The kinetic energy of hydrogen peroxide from energy bounds alone

Hydrogen peroxide, HOOH, is a chain H–O–O–H with dihedral angle τ (0° is cis), with its middle bond along z. It has O–H = 0.97 Å, O–O = 1.44 Å, ∠HOO = 100° and τ = 121°. Ĥ is the Coulomb Hamiltonian of 12 electrons (6 more are frozen) in 9 orbitals: 2b² 3b² 3a² 4a² 5a² 4b² of Hartree–Fock (RHF) in cc-pVDZ, and the 3 virtual combinations closest to the STO-3G space. Its rounded integrals define a finite-basis problem, not the continuum one. Energies are in mEh, with totals counted from E(RHF) = −150.784 Eh. The Fock levels are 2b −1204 (82% on O), 3b −706 (85% on O), 3a −699 (80% on O), 4a −603 (99% on O), 5a −513 (96% on O), 4b −469 (98% on O), 5b 361 (98% on O), 6a 529 (62% on H) and 6b 552 (63% on H). Percentages are uncertified weights of orbitals on sets of like atoms and, below, of vectors in excitations i → a of the RHF determinant (only the largest are listed).

ψ is the lowest of 1280 ¹A states (in C₂), and A is the kinetic energy, ½Σp² over the 12 active electrons (in Eh). Operators are projected on these states. Enclose ⟨A⟩ in ψ from the concavity of the lowest energy of Ĥ + λA, using a sharp floor under the second level and these trial states, found anew at each λ in fixed orbitals: configuration interaction truncated by excitation rank. Bounds are rounded outwards. Widths are taken from the printed bounds; other table entries, intermediate steps and diagnostics use unrounded values.

As exceptions, the worked example's bounds on ⟨A⟩, its δ, each λ* and ratios quoted in the text come from the printed numbers. The Ritz bound U is rounded up, and Temple's L down.

Shell by shell, RHF gives 2×2.908 (2b) + 2×2.052 (3b) + 2×1.977 (3a) + 2×2.268 (4a) + 2×2.496 (5a) + 2×2.617 (4b) ≈ 28.64. A's spectrum lies between A₋ = 24.3 and A₊ = 39.7. With ψ as a trial state, the lowest ¹A level of Ĥ + λ(A − 28.6) obeys E₀(λ) ≤ E₀(0) + λ(⟨A⟩ − 28.6). So ⟨A⟩ is enclosed by a Ritz bound U ≥ E₀(0) and Temple's L = E − σ²/(β − E) ≤ E₀(±λ), where E and σ are a trial state's mean energy and spread. β is the second level (at λ = 0, 90% 4b → 5b) rounded down, and is proved by an untimed Cholesky factorization after lifting the lowest state. λ is in mEh per Eh.

CISDT (390 functions) has U = −80.5. At λ = 50, L = −86.05 − 75.763²/(277 + 86.05) ≈ −101.9, so ⟨A⟩ ≥ 28.6 + (−101.9 + 80.5)/50 ≈ 28.1. At λ = −50, L = −103.72 − 88.109²/(108 + 103.72) ≈ −140.4, so ⟨A⟩ ≤ 28.6 + (−80.5 + 140.4)/50 ≈ 29.8.
λ | E | σ | β | L | ⟨A⟩
−200 | −391.8 | 106 | −383 | −1670.5 | ≤ 36.6
−100 | −159.8 | 88.1 | −19 | −215.0 | ≤ 30.0
−50 | −103.7 | 88.1 | 108 | −140.4 | ≤ 29.8
−20 | −86.2 | 86.2 | 170 | −115.2 | ≤ 30.4
−10 | −82.8 | 85.1 | 188 | −109.6 | ≤ 31.6
0 | −80.5 | 83.9 | 205 | −105.3 | –
10 | −79.5 | 82.6 | 222 | −102.1 | ≥ 26.4
20 | −79.5 | 81.0 | 237 | −100.3 | ≥ 27.6
50 | −86.1 | 75.8 | 277 | −101.9 | ≥ 28.1
100 | −116.7 | 66.2 | 326 | −126.6 | ≥ 28.1
200 | −241.3 | 55.6 | 364 | −246.4 | ≥ 27.7

Summed over excited states, the uncertified curvature −E₀″(0) is χ = 2×1.12²/875 (41% 3a → 6a) + 2×0.524²/1062 (27% 4a² → 5b²) + 2×0.718²/1226 (9.9% 2b → 6b) + 2×0.954²/1240 (11% 2b → 6b) + … ≈ 0.0114. If the uncertainty δ = U − L(0) = 24.8 and χ stayed constant, ±λ would give a width of 2δ/λ + χλ, which is least, 1.5, at λ* = √(49.6/0.0114) ≈ 66. Of the actual 1.7, rounding aside, about 59% comes from the errors of L, 35% from curvature and the rest from the error of U.

For each trial space, trying round λ in a range set by λ*, the excitation gap and A's spread, and with the width in units of 0.139, the distance from RHF's 28.637 to the uncertified true 28.776:
trial | dimension | ms each | δ | λ* | best λ tried | lower | upper | width
RHF | 1 | <0.1 | 670 | 340 | 200, −50 | A₋ | A₊ | 110
CISD | 100 | 0.8 | 30 | 73 | ±50 | 27.9 | 30.1 | 16
CISDT | 390 | 8 | 25 | 66 | ±50 | 28.1 | 29.8 | 12
CISDTQ | 873 | 73 | 0.43 | 8.7 | ±10 | 28.67 | 28.88 | 1.5
CISDTQ5 | 1188 | 250 | 0.26 | 6.8 | ±5 | 28.69 | 28.87 | 1.3

From CISDT to CISDTQ5, δ shrinks 96-fold and the width 9.4-fold. The RHF value, 28.637, is first excluded by CISDTQ, and CISDTQ5 proves that correlation in this space raises ⟨A⟩ by 0.05 to 0.24 Eh. Of the uncertified shift, 0.139, changes of occupation (chiefly 3a −0.028, 4a −0.031, 5b +0.061, 6a +0.023 and 6b +0.024) supply 0.150. The other −0.011 is off-diagonal, A_pq times the density matrix, with its largest terms from 2b–5b (2×0.790×0.0302 ≈ 0.048), 3b–6b (2×0.742×(−0.0204) ≈ −0.030) and 3a–6a (2×0.907×(−0.0130) ≈ −0.024).

Varying O–H, with new orbitals but λ kept near its best value above, CISDTQ5 gives:
O–H | RHF value | β − U | δ | λ | lower | upper
0.80 Å | 29.48 | 293 | 0.074 | ±5 | 29.581 | 29.666
0.97 Å | 28.64 | 288 | 0.26 | ±5 | 28.69 | 28.87
1.10 Å | 28.21 | 282 | 0.61 | ±10 | 28.22 | 28.47
1.30 Å | 27.75 | 243 | 2.0 | ±20 | 27.68 | 28.12
1.60 Å | 27.34 | 127 | 12 | ±50 | 27.1 | 28.2

So ⟨A⟩ falls at each step up to 1.30 Å.